Chiral Rabi model with a Stark term: which of two sectors lies lower

A doublet (σz = ±1, σ₊ = σ₋† = |↑⟩⟨↓|) couples to untruncated oscillators a and b. In units of a's quantum,
H = a†a + 2b†b + σz − 0.5σz a†a + 0.6(aσ₊ + a†σ₋) + 0.6(b†σ₊ + bσ₋).
E₁ is the lowest energy among the states that H connects to |0,0,↓⟩ (no quanta in a, none in b), and E₂ the same for |0,0,↑⟩. Enclose E₂ − E₁.

Bounds, which may include a small safety margin, are rounded outwards (lower ones down, upper ones up), and pivots are rounded down. Gaps come from the printed numbers.

First sector. aσ₊ annihilates |0,0,↓⟩, and b†σ₊ and a†σ₋ alternately generate |0,0,↓⟩, |0,1,↑⟩, |1,1,↓⟩, |1,2,↑⟩, |2,2,↓⟩, …. In this chain d(n) = ⟨n|H|n⟩ and β(n) = ⟨n−1|H|n⟩², counting sites from 0.
|j,j,↓⟩: d(2j) = j + 2j − 1 + 0.5j = 3.5j − 1, β(2j) = 0.36j.
|j,j+1,↑⟩: d(2j+1) = j + 2(j+1) + 1 − 0.5j = 2.5j + 3, β(2j+1) = 0.36(j+1).
Thus d = −1, 3, 2.5, 5.5, 6, 8, 9.5, 10.5, … and β = 0, 0.36, 0.36, 0.72, 0.72, 1.08, 1.08, 1.44, ….

Second sector. bσ₋ annihilates |0,0,↑⟩, and a†σ₋ and b†σ₊ alternately generate |0,0,↑⟩, |1,0,↓⟩, |1,1,↑⟩, |2,1,↓⟩, |2,2,↑⟩, ….
|j,j,↑⟩: d(2j) = j + 2j + 1 − 0.5j = 2.5j + 1, β(2j) = 0.36j.
|j+1,j,↓⟩: d(2j+1) = (j+1) + 2j − 1 + 0.5(j+1) = 3.5j + 0.5, β(2j+1) = 0.36(j+1).
Thus d = 1, 0.5, 3.5, 4, 6, 7.5, 8.5, 11, … and β = 0, 0.36, 0.36, 0.72, 0.72, 1.08, 1.08, 1.44, ….

In the first sector, ψ = (50, −8, 1) has Σψ² = 2565 and Σdψ² = −2500 + 192 + 2.5 = −2305.5, and the links subtract 2(400√0.36 + 8√0.36) ≥ 489.6, so ⟨H⟩ ≤ (−2305.5 − 489.6)/2565 ≤ −1.089. For any weight q > 0, a link can lower the energy by at most qψ(n)² + (β/q)ψ(n−1)², by a completed square. So H ≥ diag R, with R(n) = d(n) − q(n) − β(n+1)/q(n+1) and q(0) = 0. In the second sector, q(2j) = 1.6j and q(2j+1) = 1.6(j+1) give
R(2j) = 2.5j + 1 − 1.6j − 0.225 = 0.9j + 0.775,
R(2j+1) = 3.5j + 0.5 − 1.6(j+1) − 0.225 = 1.9j − 1.325.
Beyond site 3, R(n) ≥ R(5) = 2.475 ≥ x = 0.021, so there the pivots of H − x, eliminated inwards by p(n) = d(n) − x − β(n+1)/p(n+1), are at least q(n). From q(4) = 3.2, rounding down:
p(3): 3.979 − 0.72/3.2 → 3.754
p(2): 3.479 − 0.72/3.754 → 3.287
p(1): 0.479 − 0.36/3.287 → 0.369
p(0): 0.979 − 0.36/0.369 → 0.003
All are positive, so E₂ ≥ 0.021 > −1.089 ≥ E₁.

Conversely, for E₂, ψ = (12, −20, 4, −1) has Σψ² = 561 and Σdψ² = 144 + 200 + 56 + 4 = 404, and the links subtract 2(240√0.36 + 80√0.36 + 4√0.72) ≥ 390.78, so ⟨H⟩ ≤ (404 − 390.78)/561 ≤ 0.024. For E₁, q(2j) = 2j and q(2j+1) = 2(j+1) give
R(2j) = 3.5j − 1 − 2j − 0.18 = 1.5j − 1.18,
R(2j+1) = 2.5j + 3 − 2(j+1) − 0.18 = 0.5j + 0.82.
Beyond site 3, R(n) ≥ R(4) = 1.82 ≥ x = −1.092, and from q(4) = 4:
p(3): 6.592 − 0.72/4 → 6.412
p(2): 3.592 − 0.72/6.412 → 3.479
p(1): 4.092 − 0.36/3.479 → 3.988
p(0): 0.092 − 0.36/3.988 → 0.001
Hence 1.11 ≤ E₂ − E₁ ≤ 0.024 + 1.092 = 1.116.

With more digits, and the two gaps' sum relative to the splitting of about 1.11:
last site kept | E₁ | E₂ | both gaps/splitting | decided | time
1 | [−1.0921, −1.0880] | [−0.07, 0.11] | 0.17 | yes | 6 ms
2 | [−1.09035, −1.09022] | [0.0214, 0.0266] | 0.0048 | yes | 7 ms
3 | [−1.0902983, −1.0902961] | [0.02224, 0.02251] | 2.5e-4 | yes | 7 ms
4 | [−1.090297350, −1.090297319] | [0.0223661, 0.0223716] | 5.0e-6 | yes | 6 ms
So 1.1126634 ≤ E₂ − E₁ ≤ 1.1126690 from the last row, against 1.5 without the coupling. The last row's upper states have ⟨a†a⟩ ≈ 6.70e-4, ⟨b†b⟩ ≈ 0.0228 and ⟨σz⟩ ≈ −0.956, against ⟨a†a⟩ ≈ 0.734, ⟨b†b⟩ ≈ 0.0247 and ⟨σz⟩ ≈ −0.419 (uncertified).

With the couplings scaled by λ:
λ | E₂ − E₁
0.25 | [1.45, 1.46]
0.5 | [1.35, 1.36]
0.75 | [1.23, 1.24]
1 | [1.11, 1.12]
1.25 | [0.987, 0.988]
1.5 | [0.864, 0.865]
2 | [0.630, 0.631]